Two-electron density-matrix bounds for 1,1-dichloroethylene (C₂H₂Cl₂), (10e, 10o)

The model geometry is planar C2v, with these bond lengths in Å: C1–C2 1.32; C2–Cl1, C2–Cl2 1.72; C1–H1, C1–H2 1.07. Angles: Cl1–C2–C1 123°, H1–C1–C2 121°. H is the Coulomb Hamiltonian of 10 electrons in the 10 natural orbitals of a ¹A₁ CASSCF/def2-SVP solution, with 19 inner orbitals (9 a₁, 2 a₂, 2 b₁, 6 b₂) kept full. This finite model is defined by its integrals in double precision, and its lower bounds say nothing about the continuum.

Orbitals (C2v labels; main atomic weights):
1 (a₁): σ(C–H); H 1s 44%, C1 2s 28%
2 (b₂): σ(C–H); C1 2p 56%, H 1s 41%
3 (b₂): σ(C–Cl); Cl 3p 62%, C2 2p 36%
4 (a₁): σ(C–Cl); Cl 3p 55%, C2 2s 21%
5 (b₁): π(C1–C2); C1 2p 50%, C2 2p 49%
6 (b₁): π*(C1–C2); C1 2p 49%, C2 2p 46%
7 (a₁): σ*(C–Cl); Cl 3p 43%, C2 2s 28%
8 (b₂): σ*(C–Cl); C2 2p 49%, Cl 3p 34%
9 (a₁): σ*(C–H); H 1s 53%, C1 2s 29%
10 (b₂): σ*(C–H); H 1s 53%, C1 2p 39%

The determinant Φ with occupations |2222200000⟩ lies at −995.5070 hartree. E is H's lowest singlet eigenvalue, in millihartree (mEh) from there, and −E will be called the correlation energy. How closely does each positivity condition bound E, and what does it forbid?

Energy bounds are rounded outwards (lower ones down, upper ones up). The gaps and percentages that follow come from the printed numbers, and are rounded down where marked ≥.

⟨H⟩ is linear in the one- and two-electron density matrices (the moments), so its minimum under conditions that every state obeys is a lower bound, here certified in interval arithmetic. The minimizing moments are called the optimum. With annihilators a, occupations n = a†a and their total N, ⟨B†B⟩ ≥ 0 for any linear combination B of monomials aa (D), a†a† (Q) or a†a (G). For aaa (T1) or a†aa (T2), the three-electron terms cancel in ⟨B†B + BB†⟩ ≥ 0. The moments are spin-invariant, and obey the sum rules ⟨X(N − 10)⟩ = ⟨XS_z⟩ = 0 for X = 1 or a†a. So the 10 electrons form 15 singlet and 30 triplet pairs, as do the 10 holes. The 806 distinct moments fill blocks of these sizes.
operators | A₁ | A₂ | B₁ | B₂
D, Q, spin 0 | 23 | 8 | 8 | 16
D, Q, spin 1 | 13 | 8 | 8 | 16
G, spin 0 | 36 | 16 | 16 | 32
G, spin 1 | 36 | 16 | 16 | 32
T1, spin 1/2 | 100 | 64 | 66 | 100
T1, spin 3/2 | 32 | 32 | 24 | 32
T2, spin 1/2 | 304 | 192 | 200 | 304
T2, spin 3/2 | 132 | 96 | 90 | 132

H couples Φ by V = 144 mEh to a function with occupations |2222020000⟩ that lies Δ = 688 above it, so those two alone reach about Δ/2 − √(V² + Δ²/4) = −29. Full CI (5,068 ¹A₁ functions) gives a state Ψ with the leading weights |2222200000⟩ 0.919, |2222020000⟩ 0.031, |2211201100⟩ 0.0094, |1122200011⟩ 0.0063, |2220202000⟩ 0.0052, |2221111000⟩ 0.0039 and occupations 1.982, 1.980, 1.974, 1.972, 1.924, 0.077, 0.030, 0.023, 0.020, 0.017. Ψ proves E ≤ −113.460 and is numerically exact, so a lower bound's gap to that is its own slack. Among cheaper upper bounds, CISD (111 functions) gives −106.5, CISDT (555 functions) gives −106.9 and CISDTQ (1,745 functions) gives −113.266.

In the ladder, Pauli caps each spin orbital at one electron. An eigenvalue is the least value of a condition's mean square over B with coefficients of norm 1, and the last column has those below −10⁻⁵ of the next two conditions, at each optimum.
conditions | E ≥ | gap | gap over −E | seconds | eigenvalues
D | −7179 | 7065.54 | 6227% | 0.2 | Q −3.9, G −20
D+Pauli | −4947 | 4833.54 | 4260% | 0.2 | Q −1.0, G −7.0
DQ | −1916 | 1802.54 | 1589% | 0.2 | G −4.0, T1 −0.50
DG | −132.14 | 18.68 | 16% | 0.4 | Q −0.043, T1 −0.042
DQG | −127.68 | 14.22 | 13% | 0.4 | T1 −0.0095, T2 −0.013
DQG+T1 | −117.32 | 3.86 | 3.4% | 1.0 | T2 −0.0028
DQG+T2 | −113.852 | 0.392 | 0.35% | 8.3 | –
DQG+T1+T2 | −113.851 | 0.391 | 0.34% | 9.5 | –

D alone lets orbital 1 [σ(C–H)] hold 4.66 electrons, and Pauli closes 32% of the D gap.

The D+Pauli optimum violates Q, for example on orbitals 2 [σ(C–H)] and 3 [σ(C–Cl)]. For B = a†₂↑a†₃↑, B†B = (1−n₂↑)(1−n₃↑) = 1 − n₂↑ − n₃↑ + n₂↑n₃↑ has the rounded mean 0.000 in Ψ, but −0.954 in that optimum. In all, Q closes 63% of the D+Pauli gap. Imposing this inequality alone gives E ≥ −4942, or 0.2% of the gain from Q. All of Q on these 2 orbitals gives E ≥ −4593, or 12% of that gain.

The DQ optimum violates G, for example on orbitals 7, 8 [σ*(C–Cl)] and 9, 10 [σ*(C–H)]. Take B₁ = a†₈↑a₁₀↓ and B₂ = a†₇↑a₉↓.
rounded mean of | Ψ | DQ
B₁†B₁ = (1−n₈↑)n₁₀↓ = n₁₀↓ − n₈↑n₁₀↓ | 0.008 | 0.109
B₂†B₂ = (1−n₇↑)n₉↓ = n₉↓ − n₇↑n₉↓ | 0.010 | 0.049
B₁†B₂ = a†₁₀↓a₈↑a†₇↑a₉↓ = −a†₇↑a†₁₀↓a₉↓a₈↑ | 0.000 | −1.466
In the last column the cross term's size exceeds the Cauchy–Schwarz limit √(0.109×0.049) = 0.073. For B = B₁ + B₂, ⟨B†B⟩ = 0.109 + 0.049 − 2×1.466 = −2.774, against 0.018 in Ψ. In all, G closes 99.2% of the DQ gap. Imposing this 2×2 block alone gives E ≥ −1914, or 0.1% of the gain from G. All of G on these 4 orbitals gives E ≥ −1908, or 0.4% of that gain.

The DG optimum violates Q, for example on orbitals 2 [σ(C–H)], 5 [π(C1–C2)] and 6 [π*(C1–C2)]. Take B₁ = a†₆↑a†₆↓, B₂ = a†₅↑a†₅↓ and B₃ = a†₂↑a†₂↓.
rounded mean of | Ψ | DG
B₁†B₁ = (1−n₆↑)(1−n₆↓) = 1 − n₆↑ − n₆↓ + n₆↑n₆↓ | 0.956 | 0.954
B₂†B₂ = (1−n₅↑)(1−n₅↓) = 1 − n₅↑ − n₅↓ + n₅↑n₅↓ | 0.033 | 0.035
B₃†B₃ = (1−n₂↑)(1−n₂↓) = 1 − n₂↑ − n₂↓ + n₂↑n₂↓ | 0.005 | 0.004
B₁†B₂ = a₆↓a₆↑a†₅↑a†₅↓ = a†₅↑a†₅↓a₆↓a₆↑ | −0.177 | −0.179
B₁†B₃ = a₆↓a₆↑a†₂↑a†₂↓ = a†₂↑a†₂↓a₆↓a₆↑ | −0.005 | −0.021
B₂†B₃ = a₅↓a₅↑a†₂↑a†₂↓ = a†₂↑a†₂↓a₅↓a₅↑ | 0.001 | −0.013
For B = B₁ + 4B₂ + 4B₃, the last column gives ⟨B†B⟩ = 0.954 + 16×0.035 + 16×0.004 − 8×0.179 − 8×0.021 − 32×0.013 = −0.438, against 0.140 in Ψ. In all, Q closes 24% of the DG gap. Imposing this 3×3 block alone gives E ≥ −132.00, or 3.1% of the gain from Q. All of Q on these 3 orbitals gives E ≥ −131.97, or 3.8% of that gain.

The DQG optimum violates T1, for example on orbitals 4 [σ(C–Cl)], 5 [π(C1–C2)], 6 [π*(C1–C2)] and 7 [σ*(C–Cl)]. Take B₁ = a₇↓a₇↑a₅↑ and B₂ = a₇↑a₆↓a₄↑ (braces are anticommutators).
rounded mean of | Ψ | DQG
{B₁†, B₁} = n₅↑n₇↑n₇↓ + (1−n₅↑)(1−n₇↑)(1−n₇↓) = 1 − n₅↑ − n₇↑ − n₇↓ + n₅↑n₇↑ + n₅↑n₇↓ + n₇↑n₇↓ | 0.0427 | 0.0444
{B₂†, B₂} = n₄↑n₆↓n₇↑ + (1−n₄↑)(1−n₆↓)(1−n₇↑) | 0.0034 | 0.0001
{B₁†, B₂} = −[n₇↑ + (1−n₇↑)]a†₅↑a†₇↓a₆↓a₄↑ = −a†₅↑a†₇↓a₆↓a₄↑ | 0.0069 | 0.0116
In the last column the cross term's size exceeds the Cauchy–Schwarz limit √(0.0444×0.0001) = 0.0021. For B = B₁ − 3B₂, ⟨B†B + BB†⟩ = 0.0444 + 9×0.0001 − 6×0.0116 = −0.0243, against 0.0319 in Ψ. In all, T1 closes 73% of the DQG gap. Imposing this 2×2 block alone gives E ≥ −127.62, or 0.6% of the gain from T1. All of T1 on these 4 orbitals gives E ≥ −127.28, or 3.9% of that gain.

The DQG optimum violates T2, for example on orbitals 4 [σ(C–Cl)], 5 [π(C1–C2)], 6 [π*(C1–C2)] and 7 [σ*(C–Cl)]. Take B₁ = a†₇↓a₆↑a₄↑ and B₂ = a†₆↓a₆↑a₅↑.
rounded mean of | Ψ | DQG
{B₁†, B₁} = n₄↑n₆↑(1−n₇↓) + (1−n₄↑)(1−n₆↑)n₇↓ = n₇↓ + n₄↑n₆↑ − n₄↑n₇↓ − n₆↑n₇↓ | 0.0423 | 0.0387
{B₂†, B₂} = n₅↑n₆↑(1−n₆↓) + (1−n₅↑)(1−n₆↑)n₆↓ | 0.0028 | 0.0006
{B₁†, B₂} = −[n₆↑ + (1−n₆↑)]a†₄↑a†₆↓a₇↓a₅↑ = −a†₄↑a†₆↓a₇↓a₅↑ | 0.0069 | 0.0116
In the last column the cross term's size exceeds the Cauchy–Schwarz limit √(0.0387×0.0006) = 0.0048. For B = B₁ − 3B₂, ⟨B†B + BB†⟩ = 0.0387 + 9×0.0006 − 6×0.0116 = −0.0255, against 0.0261 in Ψ. In all, T2 closes 97% of the DQG gap. Imposing this 2×2 block alone gives E ≥ −127.51, or 1.2% of the gain from T2. All of T2 on these 4 orbitals gives E ≥ −126.82, or 6.2% of that gain.

The DQG+T1 optimum violates T2, for example on orbitals 1, 2 [σ(C–H)], 5 [π(C1–C2)] and 9 [σ*(C–H)]. Take B₁ = a†₉↓a₉↑a₅↑, B₂ = a†₂↓a₅↑a₂↑ and B₃ = a†₁↓a₅↑a₁↑.
rounded mean of | Ψ | DQG+T1
{B₁†, B₁} = n₅↑n₉↑(1−n₉↓) + (1−n₅↑)(1−n₉↑)n₉↓ = n₉↓ + n₅↑n₉↑ − n₅↑n₉↓ − n₉↑n₉↓ | 0.00507 | 0.00475
{B₂†, B₂} = n₂↑(1−n₂↓)n₅↑ + (1−n₂↑)n₂↓(1−n₅↑) | 0.00409 | 0.00388
{B₃†, B₃} = n₁↑(1−n₁↓)n₅↑ + (1−n₁↑)n₁↓(1−n₅↑) | 0.00370 | 0.00256
{B₁†, B₂} = −[n₅↑ + (1−n₅↑)]a†₂↓a†₉↑a₉↓a₂↑ = −a†₂↓a†₉↑a₉↓a₂↑ | −0.00084 | −0.00082
{B₁†, B₃} = −[n₅↑ + (1−n₅↑)]a†₁↓a†₉↑a₉↓a₁↑ = −a†₁↓a†₉↑a₉↓a₁↑ | 0.00164 | 0.00146
{B₂†, B₃} = [n₅↑ + (1−n₅↑)]a†₁↓a†₂↑a₂↓a₁↑ = a†₁↓a†₂↑a₂↓a₁↑ | −0.00308 | −0.00318
For B = B₁ − 3B₂ − 4B₃, the last column gives ⟨B†B + BB†⟩ = 0.00475 + 9×0.00388 + 16×0.00256 + 6×0.00082 − 8×0.00146 − 24×0.00318 = −0.00245, against 0.01908 in Ψ. In all, T2 closes 90% of the DQG+T1 gap. Imposing this 3×3 block alone gains next to nothing. All of T2 on these 4 orbitals gains next to nothing.

The optima's moments, here and above, are uncertified. In this selection, n with no arrow counts both spins, and S is an orbital's spin.
rounded mean of | Ψ | DQG+T1+T2 | DQG+T1 | DQG | DQ
n₁ | 1.982 | 1.982 | 1.981 | 1.977 | 1.000
n₂ | 1.980 | 1.980 | 1.977 | 1.979 | 1.000
n₃ | 1.974 | 1.974 | 1.972 | 1.972 | 1.000
n₄ | 1.972 | 1.972 | 1.972 | 1.967 | 1.000
n₅ | 1.924 | 1.923 | 1.920 | 1.913 | 1.000
n₆ | 0.077 | 0.078 | 0.081 | 0.087 | 1.000
n₇ | 0.030 | 0.031 | 0.034 | 0.035 | 1.000
n₈ | 0.023 | 0.024 | 0.025 | 0.028 | 1.000
n₉ | 0.020 | 0.020 | 0.020 | 0.023 | 1.000
n₁₀ | 0.017 | 0.017 | 0.018 | 0.020 | 1.000
a†₆↑a†₆↓a₅↓a₅↑ | −0.177 | −0.177 | −0.178 | −0.179 | −0.076
a†₇↑a†₇↓a₄↓a₄↑ | −0.074 | −0.075 | −0.080 | −0.082 | 0.000
a†₈↑a†₈↓a₃↓a₃↑ | −0.064 | −0.065 | −0.070 | −0.079 | 0.000
S₃·S₄ | −0.006 | −0.006 | −0.006 | −0.004 | 0.001
S₇·S₈ | −0.006 | −0.006 | −0.006 | −0.006 | 0.012

So −113.851 ≤ E ≤ −113.460. CISD provably holds at least 106.5/127.68 ≥ 83.4% of the correlation energy by DQG, and 106.5/113.851 ≥ 93.5% by DQG+T1+T2.